A wire network of nine cells at flux 1/2 per square

· 1 · 2 3
4 5 6 7 3
8 · · 7 ·
9 · · · ·

Equal digits mark the unit squares of one cell, and thin wires follow the cells' outlines. With f = 1/2 flux quanta per square, bound the lowest eigenvalue λ of (−i d/ds − a)², where a is the vector potential along a wire and junctions are Kirchhoff. In a superconductor, λ sets the Little–Parks shift of Tc.

Bounds are rounded outwards (lower ones down, upper ones up). Percentages come from the printed bounds.

From the picture's lower left corner, the junctions are at A(4, 4), B(1, 3), C(2, 3), D(3, 3), E(4, 3), F(0, 2), G(1, 2), H(2, 2), I(3, 2), J(4, 2), K(0, 1), L(1, 1). A ring of length P whose flux is δ from an integer costs at least (2πδ/P)². Share out each wire's kinetic energy among rings:

cells enclosed | wires | P | flux | level | share | share×level ≥
1 | BC BC′ | 4 | 1/2 | π²/16 | 1/4 | 0.154
4 | BF BG FG | 4 | 1/2 | π²/16 | 1/4 | 0.154
5 | BC BG CH GH | 4 | 1/2 | π²/16 | 1/4 | 0.154
6 | CD CH DI HI | 4 | 1/2 | π²/16 | 1/4 | 0.154
8 | FG FK GL KL | 4 | 1/2 | π²/16 | 1/4 | 0.154
9 | KL KL′ | 4 | 1/2 | π²/16 | 1/4 | 0.154
2, 3 | AD AJ DE EJ | 8 | 3/2 | π²/64 | 1/2 | 0.077
2, 7 | AD AE DI EJ IJ | 8 | 3/2 | π²/64 | 1/2 | 0.077
3, 6, 7 | AE AJ CD CH DE HI IJ | 12 | 5/2 | π²/144 | 1/2 | 0.034

No wire's shares may exceed 1 in all, and each wire collects share×level from every ring through it. The phase θ is for later.

wire | cells beside it | ℓ | θ = 2πf∫x dy | share used | cost per probability
AD | 2 | 2 | −3π | 1 | 0.077 + 0.077 = 0.154
AE | 2, 3 | 1 | −4π | 1 | 0.077 + 0.034 = 0.111
AJ | 3 | 4 | −10π | 1 | 0.077 + 0.034 = 0.111
BC | 1, 5 | 1 | 0 | 1/2 | 0.154 + 0.154 = 0.308
BC′ | 1 | 3 | −π | 1/4 | 0.154
BF | 4 | 2 | 0 | 1/4 | 0.154
BG | 4, 5 | 1 | −π | 1/2 | 0.154 + 0.154 = 0.308
CD | 6 | 1 | 0 | 3/4 | 0.154 + 0.034 = 0.188
CH | 5, 6 | 1 | −2π | 1 | 0.154 + 0.154 + 0.034 = 0.342
DE | 2, 7 | 1 | 0 | 1 | 0.077 + 0.034 = 0.111
DI | 6, 7 | 1 | −3π | 3/4 | 0.154 + 0.077 = 0.231
EJ | 3, 7 | 1 | −4π | 1 | 0.077 + 0.077 = 0.154
FG | 4, 8 | 1 | 0 | 1/2 | 0.154 + 0.154 = 0.308
FK | 8 | 1 | 0 | 1/4 | 0.154
GH | 5 | 1 | 0 | 1/4 | 0.154
GL | 8 | 1 | −π | 1/4 | 0.154
HI | 6 | 1 | 0 | 3/4 | 0.154 + 0.034 = 0.188
IJ | 7 | 3 | π | 1 | 0.077 + 0.034 = 0.111
KL | 8, 9 | 1 | 0 | 1/2 | 0.154 + 0.154 = 0.308
KL′ | 9 | 3 | π | 1/4 | 0.154

The cheapest wire bounds the whole, so λ ≥ 0.111, set by AE, AJ, DE and IJ. From above, London's trial state has constant modulus. If its phase winds (0, 1, 1, 0, 1, 0, 1, 1, 0) times around the cells, its loop currents 2πj obey Kirchhoff's equations, with lengths as resistances and winding − flux as the source:

4j₁ − j₅ = −1/2
4j₂ − j₃ − j₇ = 1 − 1/2
−j₂ + 6j₃ − j₇ = 1 − 1
4j₄ − j₅ − j₈ = −1/2
−j₁ − j₄ + 4j₅ − j₆ = 1 − 1/2
−j₅ + 4j₆ − j₇ = −1/2
−j₂ − j₃ − j₆ + 6j₇ = 1 − 1
−j₄ + 4j₈ − j₉ = 1 − 1/2
−j₈ + 4j₉ = −1/2

Thus j ≈ (−0.11381, 0.13267, 0.02333, −0.09515, 0.04477, −0.11197, 0.00734, 0.07463, −0.10634), and Σj×(right side) ≈ 0.33967. Times 4π², over the total length 31, this gives λ ≤ 0.4326. The windings (0, 0, 1, 0, 1, 0, 1, 1, 0) give the next-lowest value, 0.4496.

Solving on each wire gives an exact count. The levels below k² number Σ⌊kℓ/π⌋ plus the negative pivots of the Hermitian matrix with diagonal Σ cot kℓ and off-diagonals −Σexp(iθ)/sin kℓ.

Here every kℓ is below π, so only the pivots count.

k | pivots, A to L | count
0.3803 | 3.60, 6.51, 7.57, 7.01, 5.12, 5.71, 8.08, 5.64, 3.40, 0.0051, 3.67, 0.834 | 0
0.3804 | 3.60, 6.51, 7.57, 7.01, 5.12, 5.71, 8.08, 5.64, 3.39, 0.0034, 3.49, −1.03 | 1

The count gives 0.144628 ≤ λ ≤ 0.144705. The rings reach 77% of that upper bound, and London's exceeds it by 199%.

The three methods at this and other fields:

flux f | rings' bound, best shares | λ | London's bound | windings
1/16 | 0.0154 | 0.0280 to 0.0281 | 0.0285 | (0, 0, 0, 0, 0, 0, 0, 0, 0)
1/8 | 0.0584 | 0.104 to 0.105 | 0.114 | (0, 0, 0, 0, 0, 0, 0, 0, 0)
3/16 | 0.0851 | 0.196 to 0.197 | 0.214 | (0, 0, 0, 0, 0, 0, 1, 0, 0)
1/4 | 0.123 | 0.253 to 0.254 | 0.318 | (0, 0, 0, 0, 0, 0, 1, 0, 0)
3/8 | 0.0721 | 0.159 to 0.160 | 0.359 | (0, 0, 1, 0, 1, 0, 1, 1, 0)
1/2 | 0.112 | 0.144628 to 0.144705 | 0.433 | (0, 1, 1, 0, 1, 0, 1, 1, 0)